Seven s and d bosons between the U(5) and SU(3) limits: the lowest L = 0 level

In the interacting boson model of a nucleus, seven bosons occupy one s and five d states. With n_d the number of d bosons, d̃_m = (−1)^m d_(−m) and T_k = [d† × d̃] coupled to rank k,
H = 35 n_d − Q·Q + 5 T₄·T₄, Q = d†s + s†d̃ − (√7/2) T₂,
in units of the quadrupole strength. Bound E, the lowest energy with angular momentum L = 0.

After allowing for any numerical error, bounds are rounded outwards (lower ones down, upper ones up), and gaps come from the printed numbers. In the pair matrices, diagonal elements are rounded down, and the others away from zero.

Q is a generator of SU(3), and Q·Q = C/2 − 3L(L + 1)/8, with the Casimir C = λ² + μ² + λμ + 3λ + 3μ. Also T₄·T₄ = 18n_d(n_d + 5)/35 − [3τ(τ + 3) + L(L + 1)]/14, with τ the d bosons' seniority. So at L = 0, H = f − 0.5 C, with f = (335/7) n_d + (18/7) n_d² − (15/14) τ(τ + 3), and E is at least the sum of the parts' minima. This L allows τ = 0, 3, 6 with n_d = τ, τ + 2, …, and f is least at n_d = 0, τ = 0. With C ≤ 14·17 (at λ = 14, μ = 0), E ≥ 0 − 119 ≥ −119.00.

H is also a sum over 21 pairs, once one-body terms are shared among 6 partners. On the pair states (s², d²) of spin 0, (sd, d²) of spin 2 and d² of spin 4, the pair Hamiltonian, rounded so that its lowest eigenvalues can only fall, is [−1.6667, −4.4722; −4.4722, 28.25], [4.0416, 3.7417; 3.7417, 19.6428] and 12.8928, with lowest eigenvalues ≥ −2.321, 3.1906 and 12.8928. So E ≥ 21·(−2.321) ≥ −48.75. Fixing ⟨L·L⟩ = 0 gives −44.26. That optimum is no state, since its unrounded moments give ⟨T₃·T₃⟩ ≈ −0.33.

Squares of one-body operators can't be negative, so they can be subtracted from H first, as can any multiple of L·L, which vanishes in this sector. The best choice, rounded, is O₁†·O₁ + 1.3324 L·L, with O₁ = −0.264 d†s + 1.896 s†d̃ + 0.415 (√7/2) T₂. The pair matrices become [−1.7829, −2.2337; −2.2337, 39.6724], [−1.6627, 2.4746; 2.4746, 23.8028] and −1.9022, with lowest eigenvalues ≥ −1.903, −1.901 and −1.9022. So E ≥ 21·(−1.903) ≥ −39.97. Unrounded, the bound is −39.96. Reoptimized, it falls to −41.84 without the squares of rank 2, while any other one kind can be left out to these digits.

The lowest L = 0 states of the three symmetry limits, and diagonalization (72 states), give upper bounds. The relaxations' moments are uncertified.
source | bound on E | ⟨n_d⟩ | ⟨n_d²⟩ | ⟨Q·Q⟩ | ⟨T₄·T₄⟩
U(5) vibrator | ≤ −34.99 | 0 | 0 | 35.00 | 0
O(6) γ-soft rotor | ≤ 60.71 | 2.63 | 9.00 | 88.06 | 11.38
SU(3) rotor | ≤ 131.13 | 4.31 | 20.36 | 119.00 | 19.87
diagonalization | ≤ −39.90 | 0.12 | 0.24 | 46.08 | 0.42
with squares (40 ms) | ≥ −39.96 | 0.12 | 0.25 | 46.30 | 0.43
pairs and L·L (20 ms) | ≥ −44.26 | 0.13 | 0.93 | 53.77 | 0.97
So −39.96 ≤ E ≤ −39.90, with the lower bound from the unrounded squares, which aren't printed. Relative to the quadrupole energy 46.08, the gaps are 172% for the separate Casimirs, 9.5% for pairs with ⟨L·L⟩ fixed and 0.13% with squares.

Two lower bounds and the upper bound, for even L up to 8:
L | Casimirs | with squares | E ≤
0 | −119.00 | −39.96 | −39.90
2 | −72.75 | −31.84 | −7.44
4 | −23.36 | −12.70 | 28.46
6 | 29.17 | 18.85 | 68.42
8 | 84.85 | 63.74 | 112.59
E(2) − E(0) lies between 8.06 and 32.52, and the ratio [E(4) − E(0)]/[E(2) − E(0)] between 0.83 and 8.49.